Covering a molecule with small reduced density matrices: 8 electrons in 8 orbitals of vinyl chloride with its H4–C1–C2–Cl dihedral at 100°

Vinyl chloride (C₂H₃Cl, SMILES C=CCl, with its heavy atoms numbered from the left), turned about its C1–C2 bond so that the dihedral H4–C1–C2–Cl is 100° (from 180°). Bond lengths in Å: C1–C2 1.32; C2–Cl 1.72; C1–H5 1.08. We keep 8 electrons in 8 localized RHF/6-31G orbitals, and freeze the other 24. Filled in the mean field: 1 = σ(C1–C2), 2 = σ(C2–Cl), 3 = σ(C1–H5), 4 = π(C1–C2). Empty: 5 = π*(C1–C2), 6 = σ*(C2–Cl), 7 = σ*(C1–H5), 8 = σ*(C1–C2).

H = Σ h_pq E_pq + ½ Σ (pq|rs)(E_pq E_rs − δ_qr E_ps), where E_pq = a_p†a_q + b_p†b_q, and a and b annihilate up and down electrons. Our bounds are for this finite model, defined by these rounded integrals, with h_pq = h_qp, (pq|rs) = (qp|rs) = (rs|pq) and all others zero. Repulsion integrals under 15 were replaced by their mean field. All energies are in millihartree.
h11 = −4239, h22 = −3287, h33 = −3365, h44 = −3224, h55 = −3053, h66 = −2670, h77 = −2490, h88 = −2910, h12 = −127, h13 = −137, h16 = −45, h17 = −52, h18 = −25, h23 = −27, h24 = −116, h26 = −464, h28 = 84, h34 = 67, h35 = 19, h36 = 28, h37 = −392, h38 = −138, h45 = −12, h56 = −62, h57 = −123, h58 = −15, h67 = −63, h68 = 77, h78 = −54
(11|11) = 765, (11|22) = 378, (11|33) = 411, (11|44) = 514, (11|55) = 520, (11|66) = 430, (11|77) = 416, (11|88) = 682, (22|22) = 609, (22|33) = 227, (22|44) = 334, (22|55) = 371, (22|66) = 539, (22|77) = 222, (22|88) = 375, (33|33) = 682, (33|44) = 382, (33|55) = 384, (33|66) = 241, (33|77) = 639, (33|88) = 430, (44|44) = 452, (44|55) = 461, (44|66) = 359, (44|77) = 376, (44|88) = 497, (55|55) = 492, (55|66) = 401, (55|77) = 379, (55|88) = 521, (66|66) = 541, (66|77) = 237, (66|88) = 426, (77|77) = 649, (77|88) = 434, (88|88) = 661
(13|13) = 16, (14|14) = 61, (15|15) = 29, (16|16) = 26, (17|17) = 18, (18|18) = 143, (25|25) = 15, (26|26) = 137, (34|34) = 22, (35|35) = 23, (37|37) = 159, (38|38) = 23, (45|45) = 138, (48|48) = 29, (56|56) = 20, (57|57) = 16, (58|58) = 41, (68|68) = 25, (78|78) = 22
(11|16) = −17, (11|26) = 118, (11|28) = −24, (11|37) = 102, (11|38) = 33, (22|12) = 20, (22|16) = 31, (22|18) = −72, (22|24) = 18, (22|37) = 28, (22|38) = 20, (22|45) = −93, (22|56) = −17, (33|13) = 23, (33|17) = 26, (33|18) = 85, (33|26) = 40, (33|28) = −18, (33|35) = −19, (33|36) = −28, (33|45) = 110, (33|68) = −15, (44|26) = 82, (44|37) = 74, (44|38) = 16, (55|25) = −15, (55|26) = 92, (55|37) = 81, (55|38) = 16, (55|45) = −16, (66|12) = 17, (66|16) = 21, (66|18) = −90, (66|26) = 58, (66|37) = 34, (66|38) = 23, (66|45) = −101, (77|13) = 15, (77|17) = 20, (77|18) = 89, (77|26) = 40, (77|28) = −18, (77|35) = −17, (77|36) = −25, (77|37) = −17, (77|45) = 106, (88|16) = −15, (88|26) = 116, (88|28) = −18, (88|37) = 108, (88|38) = 23
(12|16) = 16, (13|17) = 15, (14|35) = 16, (14|58) = 46, (15|48) = 28, (16|68) = −21, (17|78) = 17, (18|26) = −40, (18|37) = 37, (18|45) = 107, (26|45) = −38, (28|68) = 16, (34|35) = 21, (34|57) = 15, (35|57) = 17, (37|45) = 34, (38|78) = 18

We want to raise a lower bound on the energy E of the lowest singlet by treating small clusters of orbitals exactly. Which clusters should they be, and how much does it matter that they agree where they overlap? The variational 2-RDM (two-electron reduced density matrix) lower bound, or bootstrap, is a semidefinite program. Its unknowns are the one- and two-body moments (expectation values), and it minimizes ⟨H⟩ under conditions that the true state meets. The moments that it finds, the minimizer, need not be those of any state. They can be taken real, and averaged over spin rotations. We start with the sum rules ⟨N⟩ = 8, ⟨E_pq N⟩ = 8⟨E_pq⟩ and ⟨S²⟩ = 0, and with ⟨O†O⟩ ≥ 0 for every O that removes two electrons (the P condition), adds two (Q) or moves one (G). At each step we try several further conditions, and keep the cheapest that gains at least nine tenths as much as the best.

For orbital 1, say, α1 = a1†a1, β1 = b1†b1, α1′ = 1 − α1, n1 = E11, m1 = 2 − n1, S1 is its spin, and z1, s1 and d1 project on zero, single and double occupation. A configuration lists the number of electrons in each orbital. The upper bound comes from a trial state, here the lowest singlet eigenvector, at −17030.110. Its main configurations, with their weights rounded down, are 22220000 90.4%, 22202000 5.0%, 20220200 0.76%, 22020020 0.76%, 12211001 0.68%, 22201100 0.36%. Numbers are computed in floating point unless they are called proved. Proved bounds are rounded outwards. Unproved energies and gains can be off by 1 in their last digit, as we round them so that they add up. Working uses the printed numbers, an expectation value given without working uses the unrounded moments, and a 0 may be a small number rounded.

Step 1. P, Q and G give −17038.751, which leaves a gap of 8.641. We show a few of the moments, rounded, in units of 10⁻⁴. We mostly pick ones that differ a lot from the trial state's, or that a test below depends on.
moment | meaning | trial state | minimizer
m4 | holes in π(C1–C2) | 1333 | 1557
z1 | σ(C1–C2) empty | 30 | 52
m3n6 | holes in σ(C1–H5) times electrons in σ*(C2–Cl) | 11 | 204
S1·S4 | spin correlation of σ(C1–C2) and π(C1–C2) | −39 | −50
S1·S5 | spin correlation of σ(C1–C2) and π*(C1–C2) | 17 | 32
E54² | a pair from π(C1–C2) to π*(C1–C2) | −4376 | −4566
E51E84 | electrons from σ(C1–C2) to π*(C1–C2) and from π(C1–C2) to σ*(C1–C2) | −107 | −290
Against the trial state, the minimizer changes the terms of H that move no electrons by +18.04. Among the others, it saves most on moving two electrons from σ(C1–C2) and π(C1–C2) to π*(C1–C2) and σ*(C1–C2) (−3.41), then a pair from π(C1–C2) to π*(C1–C2) (−2.61), then an electron from π*(C1–C2) to σ*(C2–Cl) (−2.14).
With K = n5 + n6 + n7 + n8 electrons excited, ⟨K(K − 1)⟩/⟨K⟩ would be 1 for double excitations alone. It is 1.08 in the trial state and 1.62 in the minimizer, whose excitations come in larger bunches.

Erdahl's T1 condition is ⟨O†O + OO†⟩ ≥ 0 for any sum O of products of three annihilators. The three-body terms cancel. T2 is like T1, but for products of a creator followed by two annihilators. The negative eigenvalues of the whole T1 matrix, over spin orbitals, add up to −2781 in those units, with most weight on products of the orbitals 347 (4%), 256 (4%), 236 (4%) and 158 (3%). Those of T2 add up to −13815, led by 5†37 (2%), 5†45 (2%), 4†26 (2%) and 4†45 (1%).

To find the numbered tests, we scan thousands of simple inequalities at the minimizer, and pick a few that it breaks, favouring short ones with a large estimated gain.

(1) The spin of π*(C1–C2) can couple to σ(C1–C2) only while that holds one electron, and S1·S5 is −¾ in a singlet and ¼ in a triplet. So S1·S5 ≤ ¼ s1.
⟨¼ s1 − S1·S5⟩ = ¼(68) − 32 = −15, which is impossible. The trial state gives 4.5.

(2) The spin of σ(C1–C2) can't pair fully with π(C1–C2) and σ*(C1–C2) at once. They have spin j ≤ 1, and its product with a spin ½ is at least −(j + 1)/2. So S1·(S4 + S8) ≥ −s1.
⟨s1 + S1·S4 + S1·S8⟩ = 68 + (−50) + (−41) = −23, which is impossible. The trial state gives 6.2.

We can ask that a few orbitals have a positive reduced density matrix, with only the electron numbers and spins that the other orbitals can complete. Its higher moments are new unknowns, shared with any other condition on those orbitals.
A condition's cost is its number of Lagrange multipliers: one for an equation or inequality, and r(r + 1)/2 for each spin block with r rows, which makes 6304 for P, Q and G. Its least eigenvalue is that of its matrix at the current minimizer, in the moments' units, with a row for each distinct product of operators. Its gain is the rise in the bound when we add it and solve again. A density matrix has a row for each allowed state. Higher moments are chosen to make the least eigenvalue as large as possible, even where kept conditions share them.
We rank the small sets of orbitals by an estimate of their gain, and try the leading ones and a few others. Once we have kept two sets of four orbitals, we rank only sets of three, and try a set of four only if a test points to it or it was a runner-up in the last step.
condition | cost | least eigenvalue | gain
density matrix of {1,5} | 15 | −7.5 | 0.148
density matrix of {1,4,8} | 105 | −1.1 | 0.638
density matrix of {1,5,8} | 105 | −1.9 | 0.572
density matrix of {1,6,8} | 105 | −1.1 | 0.312
density matrix of {2,3,5} | 105 | 0.05 | 0.000
density matrix of {1,4,5,8} | 945 | −0.56 | 1.589
density matrix of {3,4,5,7} | 945 | −0.91 | 1.244
We keep the density matrix of {1,4,5,8}, and the gap falls to 7.052.

T2′ extends T2 by letting each of its two squares add its own single annihilators, on any of the same orbitals, to O. Braces limit O to some orbitals. Doublet or quartet limits O to that spin. An independent density matrix keeps its higher moments to itself, which matters only if it has two or more orbitals in common with another. Occupation probabilities are only the diagonal of a density matrix: each pattern of up and down electrons on the orbitals gets a nonnegative probability. Three-positivity is ⟨O†O⟩ ≥ 0 for every O with terms of degree one and three, with the three-body moments as new unknowns.
How much of that density matrix was needed? Each of these follows from it, and is tried in its place.
condition | cost | least eigenvalue | gain | part of its gain
occupation probabilities of {1,4,5,8} | 136 | −0.06 | 0.071 | 4%
T1 on {1,4,5,8} | 220 | −16 | 0.530 | 33%
quartet T2 on {1,4,5,8} | 300 | −12 | 0.755 | 48%
density matrices of {1,4,5}, {1,4,8}, {1,5,8} and {4,5,8} | 420 | −1.9 | 0.738 | 46%
independent density matrices of {1,4,5}, {1,4,8}, {1,5,8} and {4,5,8} | 420 | – | 0.729 | 46%
T2′ on {1,4,5,8} | 2928 | −28 | 1.201 | 76%
T1 on {1,4,5,8} plus T2′ on {1,4,5,8} | 3148 | – | 1.201 | 76%
three-positivity on {1,4,5,8} | 5732 | −25 | 1.556 | 98%

Step 2.
moment | meaning | trial state | minimizer
d7 | σ*(C1–H5) doubly occupied | 86 | 102
m3n6 | holes in σ(C1–H5) times electrons in σ*(C2–Cl) | 11 | 208
n6n7 | electrons in σ*(C2–Cl) times electrons in σ*(C1–H5) | 9 | 206
E75E67 | electrons from π*(C1–C2) to σ*(C1–H5) and from σ*(C1–H5) to σ*(C2–Cl) | 11 | 66
E81E54 | electrons from σ(C1–C2) to σ*(C1–C2) and from π(C1–C2) to π*(C1–C2) | −1371 | −1499
⟨K(K − 1)⟩/⟨K⟩ is 1.62, against 1.08 in the trial state.

(3) This tests the amplitude for moving an electron from π*(C1–C2) to σ*(C2–Cl) with the T2 operators u = b7†a5a7, v = b7†a6a7 and w = b6†a5a7, writing (u,v) for ⟨u†v + vu†⟩.
(u,u) = ⟨α5α7β7′ + α5′α7′β7⟩ = ⟨½ n7 − d7 + ⅔ S5·S7⟩ = ½(288) − 102 + ⅔(−43) ≈ 13.3
(v,v) = ⟨α6α7β7′ + α6′α7′β7⟩ = ⟨½ n7 − d7 + ⅔ S6·S7⟩ = ½(288) − 102 + ⅔(−19) ≈ 29.3
(w,w) = ⟨α5β6′α7 + α5′β6α7′⟩ = ⟨½ n6 − ¼ n5n6 + ¼ n5n7 − ¼ n6n7 + ⅓ S5·S6 + ⅓ S5·S7 + ⅓ S6·S7⟩ = ½(332) − ¼(184) + ¼(205) − ¼(206) + ⅓(−62) + ⅓(−43) + ⅓(−19) ≈ 78
(u,v) = ⟨a6†a5α7 − a6†a5β7⟩ = ⟨−⅙ E65n7 − ⅓ E75E67⟩ = −⅙(22) − ⅓(66) ≈ −25.7
(u,w) = ⟨b7†b6 − b7†b6α5 − b7†b6α7⟩ = ⟨½ E76 − ½ E76n7 − ⅓ E76n5 − ⅙ E56E75⟩ = ½(108) − ½(12) − ⅓(40) − ⅙(71) ≈ 22.8
(v,w) = ⟨−a5†b7†b6a6⟩ = ⟨−½ E56E76⟩ = −½(10) = −5
For O = 5u + 3v − w, (O,O) = 25(13.3) + 9(29.3) + 78 + 30(−25.7) − 10(22.8) − 6(−5) ≈ −295, which is impossible. The trial state gives 340.

condition | cost | least eigenvalue | gain if independent | gain
density matrix of {2,5,8} | 105 | −0.19 | 0.001 | 0.002
density matrix of {3,4,7} | 105 | −1.5 | – | 0.298
density matrix of {4,5,6} | 105 | −1.3 | 0.125 | 0.130
density matrix of {5,6,7} | 105 | −1.7 | – | 0.067
density matrix of {2,4,5,6} | 945 | −0.69 | 0.899 | 0.905
density matrix of {3,4,5,7} | 945 | −0.91 | 1.185 | 1.189
We keep the density matrix of {3,4,5,7}, and the gap falls to 5.863.

Step 3.
moment | meaning | trial state | minimizer
m2n7 | holes in σ(C2–Cl) times electrons in σ*(C1–H5) | 8 | 173
m3n6 | holes in σ(C1–H5) times electrons in σ*(C2–Cl) | 11 | 187
n6n7 | electrons in σ*(C2–Cl) times electrons in σ*(C1–H5) | 9 | 186
E54² | a pair from π(C1–C2) to π*(C1–C2) | −4376 | −4506
E81E54 | electrons from σ(C1–C2) to σ*(C1–C2) and from π(C1–C2) to π*(C1–C2) | −1371 | −1489
⟨K(K − 1)⟩/⟨K⟩ is 1.55, against 1.08 in the trial state.

The negative eigenvalues of T1 add up to −2473, led by 246 (4%), 137 (3%), 256 (3%) and 145 (3%). Those of T2 add up to −11546, led by 5†26 (2%), 5†45 (2%), 6†26 (1%) and 4†26 (1%).

condition | cost | least eigenvalue | gain if independent | gain
density matrix of {1,3,8} | 105 | −0.59 | 0.069 | 0.165
density matrix of {2,4,6} | 105 | −1.3 | – | 0.325
density matrix of {2,5,8} | 105 | −0.10 | 0.000 | 0.001
density matrix of {4,5,6} | 105 | −1.4 | 0.117 | 0.125
density matrix of {2,4,5,6} | 945 | −0.71 | 0.892 | 0.895
We keep the density matrix of {2,4,5,6}, and the gap falls to 4.968.

In one more step we solve with 4 conditions, but the one that we would keep narrows the gap by only 3%. We stop without it.

These three additions cost 2835. Leaving out each addition in turn would lose 1.447, 1.179 and 0.895. For comparison, P, Q and G would leave 2.639 with all of T1 at a cost of 15792, or 0.172 with all of T2′ at a cost of 164856.

For the conditions that we kept, the Lagrange multipliers write H as a constant plus terms with nonnegative expectation values (a sum-of-squares certificate, too long to print). Rounding them and the trial state, checking in exact arithmetic and rounding the result outwards proves −17035.079 ≤ E ≤ −17030.110.
Evaluating the certificate in the trial state shows where the remaining gap is, rounded so as to add up: 0.499 in P, 0.699 in Q, 3.037 in G, 0.239 in the density matrix of {1,4,5,8}, 0.280 in the density matrix of {3,4,5,7} and 0.214 in the density matrix of {2,4,5,6}.